The Lipkin–Meshkov–Glick model with 50 fermions: bounds from sums of squares

50 fermions occupy two 50-fold levels a distance 40 apart, in the multiplet of largest quasi-spin. They have the pair-scattering term −(S₊² + S₋²)/2 and a one-body mixing −2.5 S_x. On the 51 states of S = 25, with [S_x, S_y] = iS_z,
H = −S_x² + S_y² − 2.5 S_x + 40 S_z.
Bound the lowest eigenvalue E.

Bounds are rounded outwards (lower ones down, upper ones up). Gaps and percentages come from the printed numbers, unless stated otherwise.

A coherent state along the unit vector n has ⟨S_x²⟩ = 612.5 n_x² + 12.5, so ⟨H⟩ = −612.5 n_x² + 612.5 n_y² − 62.5 n_x + 1000 n_z. At n = (0.65, 0, −√0.5775), E ≤ −1059.34. At the unrounded minimum the curvatures of ⟨H⟩/S are 24.734 and 101.83, so harmonic fluctuations would lower its −1059.346 by (√101.83 − √24.734)²/4, to −1065.894 (uncertified). With m the projection on the unrounded best n, the states m = 24 and 23 lie 63.3 and 125 above m = 25, and |⟨25|H|23⟩| ≈ 27.5. Mixing m ≥ 23 gives E ≤ −1065.144, m ≥ 21 gives E ≤ −1066.085, m ≥ 17 gives E ≤ −1066.404 and m ≥ 9 gives E ≤ −1066.446.

Berezin–Lieb. H is an integral over coherent-state projectors, which resolve the identity, of a function found by S_x → 26 n_x and S_x² → 26·26.5 n_x² − 13. So E is at least that function's minimum on the sphere. The function is −689 n_x² + 689 n_y² − 65 n_x + 1040 n_z. Adding 737.23 (n² − 1) and completing squares, E ≥ −737.23 − 32.5²/48.23 − 520²/737.23 ≥ −1125.91.

Real squares. Adding 1.07 times the Casimir S_x² + S_y² + S_z² = 650 gives H + 695.5 = 0.07 S_x² + 2.07 S_y² + 1.07 S_z² − 2.5 S_x + 40 S_z. Completing each square, E ≥ −695.5 − 1.25²/0.07 − 20²/1.07 ≥ −1091.66. Equality would need the sharp values S_x ≈ 17.9, S_y = 0 and S_z ≈ −18.7, against ΔS_x ΔS_y ≥ |⟨S_z⟩|/2 ≈ 9.35.

Complex squares are positive too, and bring in the commutators:
A = 0.035 S_x − 0.06 iS_y − 0.543, A†A = 0.001225 S_x² + 0.0036 S_y² − 0.03801 S_x + 0.0021 S_z + 0.294849,
B = 1.035 S_z − 1.414 iS_y + 19.97, B†B = 1.999396 S_y² + 1.071225 S_z² − 1.46349 S_x + 41.3379 S_z + 398.8009.
With 1.035 times the Casimir,
H + 672.75 = 0.035 S_x² + 2.035 S_y² + 1.035 S_z² − 2.5 S_x + 40 S_z = A†A/0.035 + B†B/1.035 + r S_y² − 0.543²/0.035 − 19.97²/1.035,
where r = 2.035 − 0.06²/0.035 − 1.414²/1.035 ≈ 0.00036 > 0. So E ≥ −672.75 − 0.543²/0.035 − 19.97²/1.035 ≥ −1066.490.

Diagonalization gives E ≤ −1066.44800, which is about 7.10 below the best coherent state's −1059.346. Gaps are shares of that 7.10. The ground state's unrounded moments give ⟨A†A/0.035⟩ ≈ 0.034, ⟨B†B/1.035⟩ ≈ 0.0048 and ⟨r S_y²⟩ ≈ 0.0021. The harmonic estimate is too high by 7.8%. The best sums of squares of polynomials of degree d in the spin give these bounds, beside the (uncertified) moments of their dual solutions. Each row has its own certificate, which isn't printed, so d = 1 can beat the rounded squares above.
d | operators | E ≥ | gap | ⟨S_x²⟩ | ⟨S_y²⟩ | ⟨S_z²⟩ | ⟨S_x⟩ | ⟨S_z⟩ | time
1 | 4 | −1066.48629 | 0.54% | 261.03 | 5.72 | 383.25 | 15.64 | −19.30 | 20 ms
2 | 9 | −1066.44856 | 0.0079% | 261.41 | 5.75 | 382.84 | 15.63 | −19.29 | 40 ms
exact | – | −1066.44801 | – | 261.42 | 5.75 | 382.83 | 15.63 | −19.29 | –

For other spins, with the linear terms multiplied by S/25, the energy, that scale and each method's gap are below. The row S = 25 uses the figures above, and the others unrounded ones.
S | E ≤ | scale | Berezin–Lieb | real squares | d = 1 | d = 2
6 | −62.50 | 2.38 | 621% | 221% | 87% | 0.075%
25/2 | −267.53 | 4.00 | 751% | 302% | 26% | 0.15%
25 | −1066.44 | 7.10 | 837% | 355% | 0.54% | 0.0079%
50 | −4261.68 | 13.5 | 873% | 379% | 0.31% | ≤0.01%
100 | −17041.03 | 26.4 | 889% | 391% | 0.16% | ≤0.01%